Choosing N-representability conditions beyond P, Q and G: 7 electrons in 7 orbitals of the radical [N]=C=CCO

The radical C₃H₄NO (SMILES [N]=C=CCO, with its heavy atoms numbered from the left). Bond lengths in Å: N–C2 1.16; C2–C3 1.36; C3–H6 1.08. We keep 7 electrons in 7 localized ROHF/6-31G* orbitals of the doublet, and freeze the other 30. Filled in the mean field: 1 = σ(C2–C3), 2 = σ(C3–H6), 3 = π(N–C2). Half filled: 4 = p(N) − p(C3). Empty: 5 = π*(N–C2), 6 = σ*(C3–H6), 7 = σ*(C2–C3).

H = Σ h_pq E_pq + ½ Σ (pq|rs)(E_pq E_rs − δ_qr E_ps), where E_pq = a_p†a_q + b_p†b_q, and a and b annihilate up and down electrons. Our bounds are for this finite model, defined by these rounded integrals, with h_pq = h_qp, (pq|rs) = (qp|rs) = (rs|pq) and all others zero. Repulsion integrals under 12 were replaced by their mean field. All energies are in millihartree.
h11 = −3719, h22 = −3133, h33 = −2532, h44 = −2666, h55 = −2239, h66 = −2204, h77 = −2508, h12 = −125, h13 = −1, h14 = −1, h16 = −47, h17 = 75, h23 = 1, h24 = −1, h26 = −330, h27 = 90, h34 = 253, h35 = 264, h45 = 147, h56 = −2, h57 = −2, h67 = 48
(11|11) = 756, (11|22) = 408, (11|33) = 399, (11|44) = 461, (11|55) = 451, (11|66) = 412, (11|77) = 696, (22|22) = 699, (22|33) = 233, (22|44) = 432, (22|55) = 275, (22|66) = 647, (22|77) = 447, (33|33) = 501, (33|44) = 307, (33|55) = 494, (33|66) = 231, (33|77) = 391, (44|44) = 464, (44|55) = 344, (44|66) = 422, (44|77) = 476, (55|55) = 518, (55|66) = 271, (55|77) = 450, (66|66) = 652, (66|77) = 450, (77|77) = 701
(12|12) = 15, (13|13) = 27, (14|14) = 40, (15|15) = 27, (16|16) = 17, (17|17) = 149, (24|24) = 33, (26|26) = 156, (27|27) = 23, (34|34) = 56, (35|35) = 126, (37|37) = 14, (45|45) = 67, (46|46) = 22, (47|47) = 27, (57|57) = 31, (67|67) = 24
(11|17) = 15, (11|26) = 99, (11|27) = −35, (11|34) = −71, (11|35) = −107, (11|45) = −35, (22|12) = 24, (22|16) = 27, (22|17) = −85, (22|34) = −69, (22|35) = −23, (22|45) = −92, (33|17) = 69, (33|26) = 32, (33|27) = −19, (33|34) = 59, (33|45) = 70, (44|17) = −72, (44|26) = 93, (44|34) = −57, (44|45) = −70, (55|17) = 71, (55|26) = 47, (55|27) = −20, (55|34) = 38, (55|35) = −16, (55|45) = 55, (66|12) = 16, (66|16) = 20, (66|17) = −90, (66|26) = −12, (66|34) = −68, (66|35) = −22, (66|45) = −89, (77|26) = 114, (77|27) = −25, (77|34) = −69, (77|35) = −98, (77|45) = −53
(12|16) = 14, (12|17) = −13, (12|27) = −12, (12|67) = −14, (13|14) = −26, (13|15) = −21, (13|37) = 12, (13|57) = −27, (14|24) = 18, (14|46) = 13, (14|47) = −26, (14|57) = 24, (15|37) = −18, (15|57) = 22, (16|27) = −12, (16|67) = −17, (17|26) = −38, (17|34) = 27, (17|35) = −47, (17|45) = 53, (24|25) = −15, (24|46) = 23, (24|47) = −13, (26|34) = −21, (26|45) = −30, (27|67) = 19, (34|35) = 49, (34|45) = 52, (35|45) = 29, (37|57) = −14

How cheaply can we bound the energy E of the lowest doublet to within 3? The variational 2-RDM (two-electron reduced density matrix) lower bound, or bootstrap, is a semidefinite program. Its unknowns are the one- and two-body moments (expectation values), and it minimizes ⟨H⟩ under conditions that the true state meets. The moments that it finds, the minimizer, need not be those of any state. They can be taken real, and averaged over spin rotations. For an open shell, averaging over rotations makes the program smaller but the bound weaker. We start with the sum rules ⟨N⟩ = 7, ⟨E_pq N⟩ = 7⟨E_pq⟩ and ⟨S²⟩ = ¾, and with ⟨O†O⟩ ≥ 0 for every O that removes two electrons (the P condition), adds two (Q) or moves one (G). At each step we try further conditions, going on to larger ones, up to a limit, if none gains much. We shortlist them by their results, and from that list keep the cheapest that meets the target, or else the cheapest that gains at least half as much as the best.

For orbital 1, say, α1 = a1†a1, β1 = b1†b1, α1′ = 1 − α1, n1 = E11, m1 = 2 − n1, q1 = n1 − 1, S1 is its spin, and z1, s1 and d1 project on zero, single and double occupation. A configuration lists the number of electrons in each orbital. The upper bound comes from a truncated configuration-interaction (CI) trial state, here CISD (up to two electrons moved from 2221000), at −13194.41. Its main configurations, with their weights rounded down, are 2221000 93.5%, 2211100 2.0%, 2201200 1.4%, 2212000 0.69%, 2021020 0.64%, 2202100 0.36%. We build several such states with the help of full CI, which is affordable here, and pick one with a small error. Full CI also guides the search, by showing how much is left to gain. Numbers are computed in floating point unless they are called proved. Proved bounds are rounded outwards. Unproved energies and gains can be off by 1 in their last digit, as we round them so that they add up. Working uses the printed numbers, an expectation value given without working uses the unrounded moments, and a 0 may be a small number rounded.

Step 1. P, Q and G give −13210.10, which leaves a gap of 15.69. We show a few of the moments, rounded, in units of 10⁻³. We mostly pick ones that differ a lot from the trial state's, or that a test below depends on.
moment | meaning | trial state | minimizer
d7 | σ*(C2–C3) doubly occupied | 3 | 6
m3n5 | holes in π(N–C2) times electrons in π*(N–C2) | 89 | 115
m3n6 | holes in π(N–C2) times electrons in σ*(C3–H6) | 0 | 23
n5n6 | electrons in π*(N–C2) times electrons in σ*(C3–H6) | 0 | 23
q4n5 | excess electrons in orbital 4 times electrons in π*(N–C2) | −1 | −5
S3·S7 | spin correlation of π(N–C2) and σ*(C2–C3) | 0 | 3
E62² | a pair from σ(C3–H6) to σ*(C3–H6) | −155 | −187
Against the trial state, the minimizer changes the terms of H that move no electrons by +21.2. Among the others, it saves most on moving a pair from σ(C3–H6) to σ*(C3–H6) (−5.0), then a pair from π(N–C2) to π*(N–C2) (−4.4), then two electrons from σ(C2–C3) and π(N–C2) to π*(N–C2) and σ*(C2–C3) (−4.1).

Erdahl's T1 condition is ⟨O†O + OO†⟩ ≥ 0 for any sum O of products of three annihilators. The three-body terms cancel. T2 is like T1, but for products of a creator followed by two annihilators. The negative eigenvalues of the whole T1 matrix, over spin orbitals, add up to −207 in those units, with most weight on products of the orbitals 345 (10%), 246 (8%), 147 (7%) and 135 (5%). Those of T2 add up to −911, led by 5†45 (4%), 5†35 (3%), 4†35 (3%) and 2†24 (2%).

To find the numbered tests, we scan thousands of simple inequalities at the minimizer, and pick a few that it breaks, favouring short ones with a large estimated gain. For contrast, we sometimes add one that it meets.

(1) W = 3 S1·S7 − 5 S3·S7 vanishes unless σ*(C2–C3) has an unpaired electron. If only orbital 1 has one too, W ≥ −9/4, and if only 3 has, W ≥ −5/4. If both have, W is −½ in the quartet and −3 or 4 in the doublets. So W ≥ −3 s7.
⟨3 s7 + 3 S1·S7 − 5 S3·S7⟩ = 3(6) + 3(−4) − 5(3) = −9, which is impossible. The trial state gives 7.1.

(2) An odd number of electrons in π(N–C2), orbital 4 and π*(N–C2) leaves a net spin. With Y = m3 − q4 − n5 and T = S3 + S4 + S5, Y + 2Tz is odd, so its square is at least 1, and averaging over rotations gives 3Y² + 4T² ≥ 3.
⟨Y²⟩ = ⟨1 + m3 + n5 + 2 z3 − s4 + 2 d5 − 2 m3q4 − 2 m3n5 + 2 q4n5⟩ = 1000 + 82 + 70 + 2(24) − 978 + 2(25) − 2(15) − 2(115) + 2(−5) = 2
⟨T²⟩ = ⟨¾ s3 + ¾ s4 + ¾ s5 + 2 S3·S4 + 2 S3·S5 + 2 S4·S5⟩ = ¾(33) + ¾(978) + ¾(21) + 2(−9) + 2(4) + 2(−12) = 740
⟨3Y² + 4T² − 3⟩ = 3(2) + 4(740) − 3000 = −34, which is impossible. The trial state gives 9.4. Mixing in 34/43.4 ≈ 78% of the trial state would repair it, so alone it can close at most that much of the gap.

Braces limit O to some orbitals. Three sets in braces give the orbitals for each of O's three factors. Doublet or quartet limits O to that spin. We can ask that a few orbitals have a positive reduced density matrix, with only the electron numbers and spins that the other orbitals can complete. Its higher moments are new unknowns, shared with any other condition on those orbitals.
A condition's cost is its number of Lagrange multipliers: one for an equation or inequality, and r(r + 1)/2 for each spin block with r rows, which makes 3724 for P, Q and G. Its least eigenvalue is that of its matrix at the current minimizer, in the moments' units, with a row for each distinct product of operators. Its gain is the rise in the bound when we add it and solve again. A density matrix has a row for each allowed state. Higher moments are chosen to make the least eigenvalue as large as possible, even where kept conditions share them.
To search for good orbitals for a type of condition, we estimate the gains of many choices, solve with up to three of the most promising, and list the best. Other candidates may just take the orbitals of a numbered test. In all we solve with 20 conditions, and list 10.
condition | cost | least eigenvalue | gain
(2) alone | 1 | – | 0.08
(2) for every choice of orbitals | 35 | – | 0.28
density matrix of {3,4,5} | 105 | −0.61 | 1.72
density matrix of {1,3,7} | 105 | −0.19 | 0.48
quartet T2 on {1,3,4,5,7}†{1,7}{5,7} | 120 | −1.8 | 0.88
(1) for every choice of orbitals | 210 | – | 0.40
quartet T1 on {1,3,4,5,6,7} | 210 | −2.6 | 1.06
density matrices of all pairs | 315 | −0.73 | 0.49
doublet T1 on {1,2}{5,6,7}{1,4,6,7} | 703 | −3.8 | 1.80
T1 on {1,5,7}{1,3,4,7}{3,4,5,7} | 796 | −5.4 | 4.55
We keep T1 on {1,5,7}{1,3,4,7}{3,4,5,7}, and the gap falls to 11.14.

Step 2. The unit is now 10⁻⁴.
moment | meaning | trial state | minimizer
d6 | σ*(C3–H6) doubly occupied | 65 | 96
z2 | σ(C3–H6) empty | 66 | 106
m2m3 | holes in σ(C3–H6) times holes in π(N–C2) | 3 | 219
m2n5 | holes in σ(C3–H6) times electrons in π*(N–C2) | 6 | 229
E62² | a pair from σ(C3–H6) to σ*(C3–H6) | −1554 | −1832

The negative eigenvalues of T1 add up to −1382, led by 246 (16%), 147 (8%), 256 (7%) and 345 (4%). Those of T2 add up to −5999, led by 2†24 (4%), 4†26 (4%), 6†46 (4%) and 3†25 (3%).

(3) The spin of σ(C2–C3) can couple to σ*(C3–H6) only while that holds one electron, and S1·S6 is −¾ in a singlet and ¼ in a triplet. So S1·S6 ≤ ¼ s6.
⟨¼ s6 − S1·S6⟩ = ¼(23) − 14 = −8.25, which is impossible. The trial state gives 4.9. So alone it can close at most 8.25/13.15 ≈ 63% of the gap.

(4) This tests the amplitude for moving an electron from σ(C3–H6) to σ*(C3–H6) with the T2 operators u = b2†a2a6, v = b1†a1a6 and w = b4†a2a4, writing (u,v) for ⟨u†v + vu†⟩.
(u,u) = ⟨α2β2′α6 + α2′β2α6′⟩ = ⟨½ m2 − z2 + ⅔ S2·S6⟩ = ½(227) − 106 + ⅔(−8) ≈ 2.2
(v,v) = ⟨α1β1′α6 + α1′β1α6′⟩ = ⟨½ m1 − z1 + ⅔ S1·S6⟩ = ½(150) − 46 + ⅔(14) ≈ 38
(w,w) = ⟨α2α4β4′ + α2′α4′β4⟩ = ⟨½ s4 + ⅔ S2·S4⟩ = ½(9797) + ⅔(−18) = 4886.5
(u,v) = ⟨−a1†b2†b1a2⟩ = ⟨⅔ S1·S2⟩ = ⅔(−12) = −8
(u,w) = ⟨−a6†b4†b2a4⟩ = ⟨−⅙ E62 − ⅙ E62q4 − ⅓ E42E64⟩ = −⅙(−44) − ⅙(−59) − ⅓(−785) ≈ 279
(v,w) = 0
For O = 20u + 4v − w, (O,O) = 400(2.2) + 16(38) + 4886.5 + 160(−8) − 40(279) − 8(0) = −6065.5, which is impossible. The trial state gives 2991.

We solve with 15 conditions, and list 10.
condition | cost | least eigenvalue | gain
(3) alone | 1 | – | 0.04
(4) with any coefficients | 6 | −15 | 0.43
(3) for every choice of orbitals | 42 | – | 0.31
T2 on {2,6}†{2,4}{4,6} | 126 | −23 | 0.77
doublet T1 on {2,6}{4,5}{2,6,7} | 136 | −50 | 0.83
quartet T2 on {2,4}†{1,4,6,7}{2,4,6,7} | 210 | −24 | 0.86
T2 on {1,2,4}†{1,2}{4,6} | 378 | −22 | 0.61
quartet T1 | 630 | −24 | 0.87
T1 on {2,6}{4,6}{1,2,3,5,6,7} | 686 | −55 | 2.66
doublet T1 on {1,2}{5,6,7}{1,4,6,7} | 703 | −40 | 1.39
We keep T1 on {2,6}{4,6}{1,2,3,5,6,7}, and the gap falls to 8.48.

Step 3.
moment | meaning | trial state | minimizer
m1n7 | holes in σ(C2–C3) times electrons in σ*(C2–C3) | 164 | 219
m2m3 | holes in σ(C3–H6) times holes in π(N–C2) | 3 | 250
m2n7 | holes in σ(C3–H6) times electrons in σ*(C2–C3) | 9 | 115
m3n6 | holes in π(N–C2) times electrons in σ*(C3–H6) | 3 | 206
E62² | a pair from σ(C3–H6) to σ*(C3–H6) | −1554 | −1752

The negative eigenvalues of T1 add up to −825, led by 157 (7%), 147 (6%), 345 (6%) and 127 (6%). Those of T2 add up to −3869, led by 3†25 (4%), 4†26 (3%), 4†17 (3%) and 2†24 (2%).

(5) This tests the amplitude for moving two electrons from σ(C2–C3) and σ*(C3–H6) to σ(C3–H6) and σ*(C2–C3) with the T1 operators u = a1b2a7, v = a1b1a6 and w = a4b4a7.
(u,u) = ⟨α1β2α7 + α1′β2′α7′⟩ = ⟨½ n7 + ¼ m1m2 − ¼ m1n7 − ¼ m2n7 − ⅓ S1·S2 + ⅓ S1·S7 − ⅓ S2·S7⟩ = ½(139) + ¼(77) − ¼(219) − ¼(115) − ⅓(−8) + ⅓(−28) − ⅓(11) ≈ −5.1, which is already impossible
(v,v) = ⟨α1β1α6 + α1′β1′α6′⟩ = ⟨½ n6 + z1 − ½ m1n6⟩ = ½(201) + 46 − ½(63) = 115
(w,w) = ⟨α4β4α7 + α4′β4′α7′⟩ = ⟨½ − ½ q4 − ½ s4 + ½ q4n7⟩ = 5000 − ½(114) − ½(9806) + ½(14) = 47
(u,v) = ⟨a7†b2†b1a6⟩ = ⟨⅓ E21E76 + ⅙ E71E26⟩ = ⅓(111) + ⅙(−98) ≈ 20.7
(u,w) = ⟨a4†b4†b2a1⟩ = ⟨½ E41E42⟩ = ½(−16) = −8
(v,w) = 0
For O = 5u − v + w, (O,O) = 25(−5.1) + 115 + 47 − 10(20.7) + 10(−8) − 2(0) = −252.5, which is impossible. The trial state gives 178.

We solve with 24 conditions, and list 12.
condition | cost | least eigenvalue | gain
(5) with any coefficients | 6 | −9.8 | 0.05
density matrix of {3,4,5} | 105 | −2.2 | 0.53
T1 on {1,4}{6,7}{1,2,4} | 157 | −14 | 0.16
doublet T1 on {1,2}{1,6,7}{2,6,7} | 171 | −17 | 0.78
T2 on {2,4}†{1,2}{6,7} | 172 | −16 | 0.26
density matrices of all pairs | 315 | −1.3 | 0.02
quartet T1 | 630 | −9.8 | 0.31
quartet T2 on {1,2,6,7}†{1,4,6,7}{2,4,6,7} | 820 | −23 | 0.53
T1 on {1,2,4,6,7} | 875 | −18 | 1.18
density matrix of {1,2,6,7} | 943 | −0.54 | 1.21
quartet T2 on {1,2,4,6,7} | 1275 | −23 | 0.74
T1 on {1,2,4}{1,3,4,6,7}{2,3,4,6,7} | 2143 | −23 | 1.37
We keep doublet T1 on {1,2}{1,6,7}{2,6,7}, and the gap falls to 7.70.

Step 4. The unit is now 10⁻⁵.
moment | meaning | trial state | minimizer
m1n7 | holes in σ(C2–C3) times electrons in σ*(C2–C3) | 1640 | 2121
m2m3 | holes in σ(C3–H6) times holes in π(N–C2) | 27 | 2675
m2n5 | holes in σ(C3–H6) times electrons in π*(N–C2) | 65 | 2455
E21² | a pair from σ(C2–C3) to σ(C3–H6) | 166 | 485
E62² | a pair from σ(C3–H6) to σ*(C3–H6) | −15543 | −17320
Against the trial state, the minimizer changes the terms of H that move no electrons by +14.5. Among the others, it saves most on moving a pair from σ(C3–H6) to σ*(C3–H6) (−2.8), then a pair from π(N–C2) to π*(N–C2) (−2.6), then an electron from π(N–C2) to π*(N–C2) (−2.2).

The negative eigenvalues of T1 add up to −6796, led by 345 (8%), 255 (8%), 336 (7%) and 147 (6%). Those of T2 add up to −32284, led by 3†25 (7%), 5†36 (4%), 4†26 (3%) and 4†17 (2%).

(6) This tests the amplitude for moving a pair from σ(C2–C3) to σ(C3–H6) with the T1 operators u = a1b1a7, v = a1a2b7, w = a2b2a7 and x = a3b3a7.
(u,u) = ⟨α1β1α7 + α1′β1′α7′⟩ = ⟨½ n7 + z1 − ½ m1n7⟩ = 65
(v,v) = ⟨α1α2β7 + α1′α2′β7′⟩ = ⟨½ n7 + ¼ m1m2 − ¼ m1n7 − ¼ m2n7 + ⅓ S1·S2 − ⅓ S1·S7 − ⅓ S2·S7⟩ = 147
(w,w) = ⟨α2β2α7 + α2′β2′α7′⟩ = ⟨½ n7 + z2 − ½ m2n7⟩ = 1115
(x,x) = ⟨α3β3α7 + α3′β3′α7′⟩ = ⟨½ n7 + z3 − ½ m3n7⟩ = 2539
(u,v) = ⟨−a2†b7†b1a7⟩ = ⟨−⅙ E21n7 − ⅓ E71E27⟩ = 27
(u,w) = ⟨a2†b2†b1a1⟩ = ⟨½ E21²⟩ = 243
(u,x) = ⟨a3†b3†b1a1⟩ = ⟨½ E31²⟩ = 316
(v,w) = ⟨a7†b2†b7a1⟩ = ⟨⅙ E21n7 + ⅓ E71E27⟩ = −27
(v,x) = 0
(w,x) = ⟨a3†b3†b2a2⟩ = ⟨½ E32²⟩ = −253
For O = 10u − 2v − 2w − x, (O,O) = 100(65) + 4(147) + 4(1115) + 2539 − 40(27) − 40(243) − 20(316) + 8(−27) + 4(0) + 4(−253) = −4261, which is impossible. The trial state gives 3617. So alone it can close at most 4261/7878 ≈ 54% of the gap.

T2′ extends T2 by letting each of its two squares add its own single annihilators, on any of the same orbitals, to O.
We solve with 15 conditions, and list 9.
condition | cost | least eigenvalue | gain
(6) alone | 1 | – | 0.09
T2 on {1,2,6,7}†{4}{1,7} | 172 | −133 | 0.22
quartet T1 | 630 | −68 | 0.19
density matrix of {1,3,4,5} | 943 | −4.9 | 0.73
density matrix of {1,2,3,7} | 943 | −1.4 | 0.19
T1 on {1,2,4}{1,3,4,6,7}{2,3,4,6,7} | 2143 | −186 | 0.59
T1 on {1,2,4,5,6,7} | 2695 | −150 | 0.96
T1 on {1,2,3,4,5}{1,2,3,4,5}{2,3,4,5,6,7} | 4560 | −475 | 1.61
T2′ on {1,2,3,4,7}†{1,2,4}{4,6,7} | 5573 | −188 | 0.44
We keep T1 on {1,2,4,5,6,7}, and the gap falls to 6.74.

Step 5.
moment | meaning | trial state | minimizer
m2m3 | holes in σ(C3–H6) times holes in π(N–C2) | 27 | 2566
m2n5 | holes in σ(C3–H6) times electrons in π*(N–C2) | 65 | 2494
m3n5 | holes in π(N–C2) times electrons in π*(N–C2) | 8875 | 10328
E53² | a pair from π(N–C2) to π*(N–C2) | −23260 | −25496
E54m4 | an electron from orbital 4 to π*(N–C2), times holes in orbital 4 | 4402 | 5161

The negative eigenvalues of T1 add up to −4365, led by 255 (12%), 345 (12%), 336 (10%) and 245 (6%). Those of T2 add up to −23610, led by 3†25 (9%), 5†36 (5%), 4†35 (3%) and 3†34 (3%).

(7) While σ(C2–C3) holds one electron, the other orbitals have spin 0 or 1, to make ½ in all. Then S1·S = ½(S² + S1² − (S − S1)²) is ¾ or −¼. So S1·S ≥ −¼ s1.
⟨S1·S⟩ = ⟨¾ s1 + S1·S2 + S1·S3 + S1·S4 + S1·S5 + S1·S6 + S1·S7⟩ = ¾(542) + (−97) + (−151) + (−96) + 70 + 67 + (−255) = −55.5
⟨¼ s1 + S1·S⟩ = ¼(542) + (−55.5) = 80, so it holds. The trial state gives 164.

(8) This tests the amplitude for moving an electron from π(N–C2) to π*(N–C2) with the T1 operators u = a3b4a5, v = a3a4b4, w = a3a5b5 and x = a3b3a4.
(u,u) = ⟨α3β4α5 + α3′β4′α5′⟩ = ⟨¼ m3 + ¼ n5 − ¼ m3q4 − ¼ m3n5 + ¼ q4n5 − ⅓ S3·S4 + ⅓ S3·S5 − ⅓ S4·S5⟩ = 1517
(v,v) = ⟨α3α4β4 + α3′α4′β4′⟩ = ⟨½ + ½ q4 − ½ s4 − ½ m3q4⟩ = 523
(w,w) = ⟨α3α5β5 + α3′α5′β5′⟩ = ⟨½ m3 + d5 − ½ m3n5⟩ = 642
(x,x) = ⟨α3β3α4 + α3′β3′α4′⟩ = ⟨½ − ½ m3 + ½ q4 + z3 − ½ m3q4⟩ = 47744
(u,v) = ⟨a5†a4α3′ − a5†a4β4⟩ = ⟨−½ E54 + ½ E54m4 + ⅙ E54m3 + ⅙ E53E34⟩ = −470
(u,w) = ⟨b5†b4α3′ − b5†b4α5⟩ = ⟨−½ E54n5 + ⅓ E54m3 − ⅙ E53E34⟩ = 505
(u,x) = ⟨a5†b4†b3a4⟩ = ⟨⅙ E53 + ⅙ E53q4 + ⅓ E43E54⟩ = −6960
(v,w) = ⟨a5†b5†b4a4⟩ = ⟨½ E54²⟩ = 148
(v,x) = ⟨b4†b3α3′ − b4†b3α4⟩ = ⟨−½ E43n4 + ½ E43m3⟩ = 4781
(w,x) = ⟨−a5†b5†b3a4⟩ = ⟨−½ E53E54⟩ = 716
For O = 8u − 7v − 6w + 2x, (O,O) = 64(1517) + 49(523) + 36(642) + 4(47744) − 112(−470) − 96(505) + 32(−6960) + 84(148) − 28(4781) − 24(716) = −20377, which is impossible. The trial state gives 10761.

(9) X = q4 + n5 − m3, the electrons in π(N–C2), orbital 4 and π*(N–C2) less 3, takes integer values, so X² ≥ X.
⟨X⟩ = ⟨q4 + n5 − m3⟩ = 1285 + 6911 − 7802 = 394
⟨X²⟩ = ⟨1 + m3 + n5 + 2 z3 − s4 + 2 d5 − 2 m3q4 − 2 m3n5 + 2 q4n5⟩ = 100000 + 7802 + 6911 + 2(2092) − 98059 + 2(1905) − 2(2179) − 2(10328) + 2(303) = 240
⟨½X(X − 1)⟩ = ½(240) − ½(394) = −77, which is impossible. The trial state gives 33.

We solve with 11 conditions, and list 9.
condition | cost | least eigenvalue | gain
(7) for every choice of orbitals | 7 | – | 0.00
(9) for every choice of orbitals | 35 | – | 0.04
(8) for every choice of orbitals | 210 | – | 0.19
doublet T1 on {3}{1,2,4,5}{1,2,3,4,5,7} | 406 | −190 | 0.37
density matrix of {1,3,4,5} | 943 | −5.6 | 0.87
quartet T2 on {1,3,4,5,6,7}†{1,3,4,5,7}{2,3,4,5,7} | 4095 | −160 | 0.25
T1 on {1,2,3,4,5}{1,2,3,4,5}{2,3,4,5,6,7} | 4560 | −469 | 0.99
all of T1 | 6958 | −478 | 1.43
T2 on {1,3,4,5,7} | 9150 | −244 | 0.88
We keep the density matrix of {1,3,4,5}, and the gap falls to 5.87.

Step 6.
moment | meaning | trial state | minimizer
z1 | σ(C2–C3) empty | 303 | 417
m2m3 | holes in σ(C3–H6) times holes in π(N–C2) | 27 | 2360
m3n6 | holes in π(N–C2) times electrons in σ*(C3–H6) | 27 | 2330
E62² | a pair from σ(C3–H6) to σ*(C3–H6) | −15543 | −17182
E31E75 | electrons from σ(C2–C3) to π(N–C2) and from π*(N–C2) to σ*(C2–C3) | 1606 | 2001

The negative eigenvalues of T1 add up to −3640, led by 336 (12%), 255 (11%), 245 (8%) and 345 (7%). Those of T2 add up to −19332, led by 3†25 (7%), 5†36 (7%), 4†26 (3%) and 6†26 (3%).

(10) This tests the amplitude for moving two electrons from σ(C2–C3) and π*(N–C2) to π(N–C2) and σ*(C2–C3) with the T2 operators u = b1†a1a7, v = b3†a1a5, w = b6†a6a7 and x = b2†a1a6.
(u,u) = ⟨α1β1′α7 + α1′β1α7′⟩ = ⟨½ m1 − z1 + ⅔ S1·S7⟩ = 86
(v,v) = ⟨α1β3′α5 + α1′β3α5′⟩ = ⟨½ m1 − ¼ m1m3 − ¼ m1n5 + ¼ m3n5 + ⅓ S1·S3 + ⅓ S1·S5 + ⅓ S3·S5⟩ = 2980
(w,w) = ⟨α6β6′α7 + α6′β6α7′⟩ = ⟨½ n6 − d6 + ⅔ S6·S7⟩ = 138
(x,x) = ⟨α1β2′α6 + α1′β2α6′⟩ = ⟨½ m1 − ¼ m1m2 − ¼ m1n6 + ¼ m2n6 + ⅓ S1·S2 + ⅓ S1·S6 + ⅓ S2·S6⟩ = 1245
(u,v) = ⟨−a7†b3†b1a5⟩ = ⟨−⅓ E31E75 − ⅙ E71E35⟩ = −517
(u,w) = ⟨−a1†b6†b1a6⟩ = ⟨⅔ S1·S6⟩ = 52
(u,x) = ⟨−a7†b2†b1a6⟩ = ⟨−⅓ E21E76 − ⅙ E71E26⟩ = −191
(v,w) = 0
(v,x) = ⟨−a6†b3†b2a5⟩ = ⟨−⅓ E32E65 − ⅙ E62E35⟩ = 180
(w,x) = ⟨a7†b2†b6a1⟩ = ⟨⅙ E21E76 + ⅓ E71E26⟩ = −146
For O = 11u + 2v − 2w + x, (O,O) = 121(86) + 4(2980) + 4(138) + 1245 + 44(−517) − 44(52) + 22(−191) − 8(0) + 4(180) − 4(−146) = −3811, which is impossible. The trial state gives 7330. So alone it can close at most 3811/11141 ≈ 34% of the gap.

(11) The spin of σ(C2–C3) can't pair fully with σ(C3–H6), π(N–C2) and σ*(C2–C3) at once. They have spin j ≤ 3/2, and its product with a spin ½ is at least −(j + 1)/2. So S1·(S2 + S3 + S7) ≥ −(5/4) s1.
⟨(5/4) s1 + S1·S2 + S1·S3 + S1·S7⟩ = (5/4)(510) + (−94) + (−160) + (−254) = 129.5, so it holds. The trial state gives 293.

We solve with 10 conditions, and list 9.
condition | cost | least eigenvalue | gain
(10) alone | 1 | – | 0.04
(10) with any coefficients | 10 | −31 | 0.04
density matrix of {2,3,4,5} | 943 | −12 | 0.28
density matrix of {1,2,3,7} | 943 | −0.26 | 0.00
doublet T1 | 6328 | −475 | 0.82
all of T1 | 6958 | −475 | 0.84
T2 on {1,2,5,6,7}†{1,2,4,6}{4,5,6,7} | 12015 | −108 | 0.31
T2 on {1,2,4,5,6,7}†{1,2,4,6,7}{1,2,4,5,6,7} | 26250 | −183 | 0.56
T2 on {1,2,3,4,5,6,7}†{1,4,5}{2,3,4,5,6,7} | 30765 | −144 | 0.66
We keep doublet T1, and the gap falls to 5.05.

Step 7. The unit is now 10⁻⁴.
moment | meaning | trial state | minimizer
m2m3 | holes in σ(C3–H6) times holes in π(N–C2) | 3 | 120
m2n5 | holes in σ(C3–H6) times electrons in π*(N–C2) | 6 | 118
m3n6 | holes in π(N–C2) times electrons in σ*(C3–H6) | 3 | 116
E53 | an electron from π(N–C2) to π*(N–C2) | −7 | −15
E62² | a pair from σ(C3–H6) to σ*(C3–H6) | −1554 | −1714
Against the trial state, the minimizer changes the terms of H that move no electrons by +11.6. Among the others, it saves most on moving a pair from σ(C3–H6) to σ*(C3–H6) (−2.5), then an electron from π(N–C2) to π*(N–C2) (−1.9), then a pair from σ(C2–C3) to σ*(C2–C3) (−1.6).

The negative eigenvalues of T1 add up to −7, led by 147 (51%), 157 (18%), 137 (14%) and 345 (9%). Those of T2 add up to −366, led by 7†17 (5%), 4†17 (5%), 1†14 (5%) and 4†35 (5%).

We solve with 5 conditions, and list 4.
condition | cost | least eigenvalue | gain
quartet T1 | 630 | −1.2 | 0.02
density matrix of {1,2,4,7} | 943 | −0.10 | 0.10
all of T1 | 6958 | −1.2 | 0.02
all of T2 | 69874 | −14 | 1.02
The last addition has cut the gain of all of T1 from 0.84 to 0.02. We keep all of T2, and the gap falls to 4.03.

We stop here, as the conditions have grown too costly.

These seven additions cost 81493, and fall short of the target. Leaving out each addition in turn would lose 0.00, 0.00, 0.00, 0.00, 0.03, 0.04 and 1.02. For comparison, P, Q and G would leave 5.31 with all of T1 at a cost of 6958, or 2.86 with all of T2′ at a cost of 74781.

For the member of the multiplet with Sz = S, which S₊ annihilates, instead of the average over rotations, P, Q and G alone would cost 10675 and leave an energy gap of 8.16.

For the conditions that we kept, the Lagrange multipliers write H as a constant plus terms with nonnegative expectation values (a sum-of-squares certificate, too long to print). Rounding them and the trial state, checking in exact arithmetic and rounding the result outwards proves −13198.44 ≤ E ≤ −13194.41.
Evaluating the certificate in the trial state shows where the remaining gap is, rounded so as to add up: 0.18 in P, 0.28 in Q, 1.60 in G, 0.19 in the density matrix of {1,3,4,5}, 0.19 in doublet T1 and 1.59 in all of T2. The other conditions have under 0.01 each. Full CI gives −13196.90, so 2.49 of the gap is the trial state's own error.